Delsarte–Yudin and Cohn–Woo three-point bounds for 46 particles on the sphere S⁵ with the Gaussian core exp(−4r²)

N = 46 classical particles lie on the unit sphere in ℝ⁶, and r is the chord between two. The energy E sums exp(−4r²) over all 1035 pairs, and E₀ is its minimum.

Bounds are rounded outwards (lower ones down, upper ones up). The percentages that pairs and triples leave or close come from the printed bounds.

With t = x·y = 1 − r²/2, a pair has f(t) = exp(8t − 8). The zonal polynomials of S⁵ are P₁ = t, P₂ = (6t² − 1)/5, P₃ = (8t³ − 3t)/5, P₄ = (80t⁴ − 48t² + 3)/35, P₅ = (24t⁵ − 20t³ + 3t)/7, P₆ = (112t⁶ − 120t⁴ + 30t² − 1)/21, … By the addition theorem, each structure factor S_k = 1 + (1/23) Σ_pairs P_k(t) is a sum of squares. For h = Σ c_k P_k,
E = 1058 c₀ − 23 h(1) + Σ_pairs (f − h) + 23 Σ_(k≥1) c_k S_k,
so E₀ ≥ 1058 c₀ − 23 h(1) if h ≤ f and c₁, c₂, … ≥ 0.

Where should h touch f? The uniform moments are ⟨t^j⟩ = 0, 1/6, 0, 1/16, 0, 1/32, … If S₁ to S_m vanished, a particle's 45 partners would have Σ t^j = 46⟨t^j⟩ − 1 = −1, 20/3, −1, 15/8, −1, 7/16, … up to j = m. Rule m, the Gauss or Radau quadrature for these sums, puts w partners at each root t of a polynomial. As f's derivatives are nonnegative, its Hermite interpolant there is an h ≤ f. Each has c_k ≥ 0, and proves E₀ ≥ 23 Σ w f. The last column is the rule's own 1 + Σ w P_(m+1)(t), which no real configuration can make negative. All entries are calculated from the unrounded t and w.
m | polynomial | t (w) | f(t) | lower bound | S_(m+1)
1 | 45t + 1 | −0.022 (45) | 0.0002808 | 0.29 | −8.0
2 | (t + 1)(132t − 17) | −1 (6.02), 0.129 (38.98) | 1.125×10⁻⁷, 0.0009399 | 0.84 | −7.9
3 | 117t² + 15t − 17 | −0.451 (20.06), 0.322 (24.94) | 9.120×10⁻⁶, 0.004425 | 2.542 | −1.8
4 | (t + 1)(136t² − 4t − 17) | −1 (1.18), −0.339 (22.56), 0.369 (21.26) | 1.125×10⁻⁷, 2.225×10⁻⁵, 0.006400 | 3.140 | −0.48
5 | 152t³ + 120t² − 27t − 15 | −0.863 (2.3), −0.304 (22.21), 0.377 (20.49) | 3.373×10⁻⁷, 2.959×10⁻⁵, 0.006838 | 3.238 | 3.1
At m = 6, the rule has a root outside (−1, 1). Rule 5 has S₇ = 1.7, S₈ = −0.49, S₉ = 0.83, S₁₀ = 1.3, S₁₁ = 1.2. Imposing S_k ≥ 0 up to k = 20 gives 3.244.

For an explicit h of degree 5, round the nodes to −0.9, −0.9, −0.3, −0.3, 0.4, 0.4 (doubled where h is tangent). Calculated unrounded and shown to 6 decimals (or to one digit where that would give 0), f's divided differences are
order 0: 3×10⁻⁷, 3×10⁻⁷, 0.00003, 0.00003, 0.00823, 0.00823
order 1: 0.000002, 0.00005, 0.000243, 0.011713, 0.065838
order 2: 0.00008, 0.000322, 0.016385, 0.077321
order 3: 0.000402, 0.012357, 0.087051
order 4: 0.009196, 0.057457
order 5: 0.037124
h = 3×10⁻⁷ + 0.000002(t + 0.9) + 0.00008(t + 0.9)² + 0.000402(t + 0.9)²(t + 0.3) + 0.009196(t + 0.9)²(t + 0.3)² + 0.037124(t + 0.9)²(t + 0.3)²(t − 0.4)
= −0.000247 − 0.000267t + 0.013787t² + 0.060338t³ + 0.083444t⁴ + 0.037124t⁵
= 0.007266 + 0.02932 P₁ + 0.053211 P₂ + 0.057047 P₃ + 0.036507 P₄ + 0.010828 P₅.
Here f − h = (t + 0.9)²(t + 0.3)²(t − 0.4)² f⁽⁶⁾(ξ)/720 ≥ 0, h(1) = 0.194179 and E₀ ≥ 3.22.

Could real particles follow rule 5? Call its shells A, B, C. The polynomials ℓ_a = Σ ℓ_ak P_k that are 1 on shell a and 0 on the others are 0.0754 − 0.1057 P₁ + 1.202 P₂, 0.4165 − 1.2771 P₁ − 2.1901 P₂, 0.5081 + 1.3829 P₁ + 0.9881 P₂. Sums of their products would be uniform averages, so a pair in shell c, at t, would carry 46 Σ ℓ_ak ℓ_bk P_k(t)/n_k − ℓ_a(1)δ_bc − ℓ_b(1)δ_ac triangles with the other sides a and b, where n_k = 1, 6, 20 counts harmonics. The table uses the unrounded t and ℓ, and takes each triangle on one of its sides.
ab on c | Gram determinant | count
AA on A | −2.518 | 0.148
AB on A | −1.033 | −0.595
AC on A | −0.07 | 1.745
BB on A | −0.088 | 4.837
BC on A | 0.219 | 17.966
CC on A | −0.273 | 0.784
BB on B | 0.668 | 9.297
BC on B | 0.743 | 11.41
CC on B | 0.538 | 7.226
CC on C | 0.681 | 11.577
The count is negative for AB on A. The count is positive, although a negative determinant forbids the triangle, for AA on A, AC on A, BB on A and CC on A.

For three distinct particles x, y, z let u = x·y, v = x·z, p = y·z − uv and q = (1 − u²)(1 − v²). The zonal polynomials of the azimuths about x become Q₀ = 1, Q₁ = p, Q₂ = (5p² − q)/4, Q₃ = (7p³ − 3pq)/4, Q₄ = (21p⁴ − 14p²q + q²)/8, Q₅ = (33p⁵ − 30p³q + 5pq²)/8, … Averaged over triples, M_k[i, j] = 44⟨u^i v^j Q_k⟩ + ⟨u^(i+j) (1 − u²)^k⟩ is positive semidefinite, by the same addition theorem, and the Gram determinant requires q ≥ p². A semidefinite program adds this up to total degree D, and interval arithmetic verifies its bound.
D | moments | nearest shells t (w) with w > 0.06, uncertified | lower bound | seconds
10 | 66 | −1 (0.5), −0.88 (0.9), −0.48 (6.5), −0.25 (17), 0.38 (20.1) | 3.286 | 1.1
12 | 101 | …, −0.94 (0.8), −0.47 (8.3), −0.24 (15.1), 0.16 (1.4), 0.39 (19.1) | 3.318 | 1.7
14 | 146 | …, −0.51 (4.1), −0.34 (12.8), −0.13 (7), 0.28 (2.8), 0.39 (17.1) | 3.332 | 3.3
16 | 203 | …, −0.4 (14.8), −0.23 (4.4), −0.03 (5.2), 0.36 (7.9), 0.41 (11.3) | 3.3496 | 17

The best of 1000 numerical descents has, numerically, 5 kinds of site (18 + 12 + 12 + 2 + 2), with t from −1 to 0.522. Its verified energy gives 3.3496 ≤ E₀ ≤ 3.4449. Pairs alone leave 5.8% of the upper bound. Triples close 20.9% of that at D = 10, 36.8% at D = 12, 43.8% at D = 14 and 52.6% at D = 16, leaving 2.8%.

At D = 12 the gain over pairs (uncertified) falls to 79% without M₀, 37% without M₁, 57% without M₂ and 80% without M₃. It stays above 95% without any one of q ≥ p², M₄ and M₅. These tests don't cover the other constraints. At D = 16, S₁ to S₉ are 0.00053, 0.0013, 0, 0.0013, 0.067, 3.4, 0.47, 0.98, 0.12 in the relaxed optimum (where 0 means under 10⁻⁴) and 0, 0.0035, 0, 0.036, 0, 3.7, 0, 1.3, 0 in the trial. On the trial, the certificate's slack comes from penalized triangles (39%), M₄ (20%), M₃ (14%), M₂ (13%), M₀ (8%) and smaller terms (6%).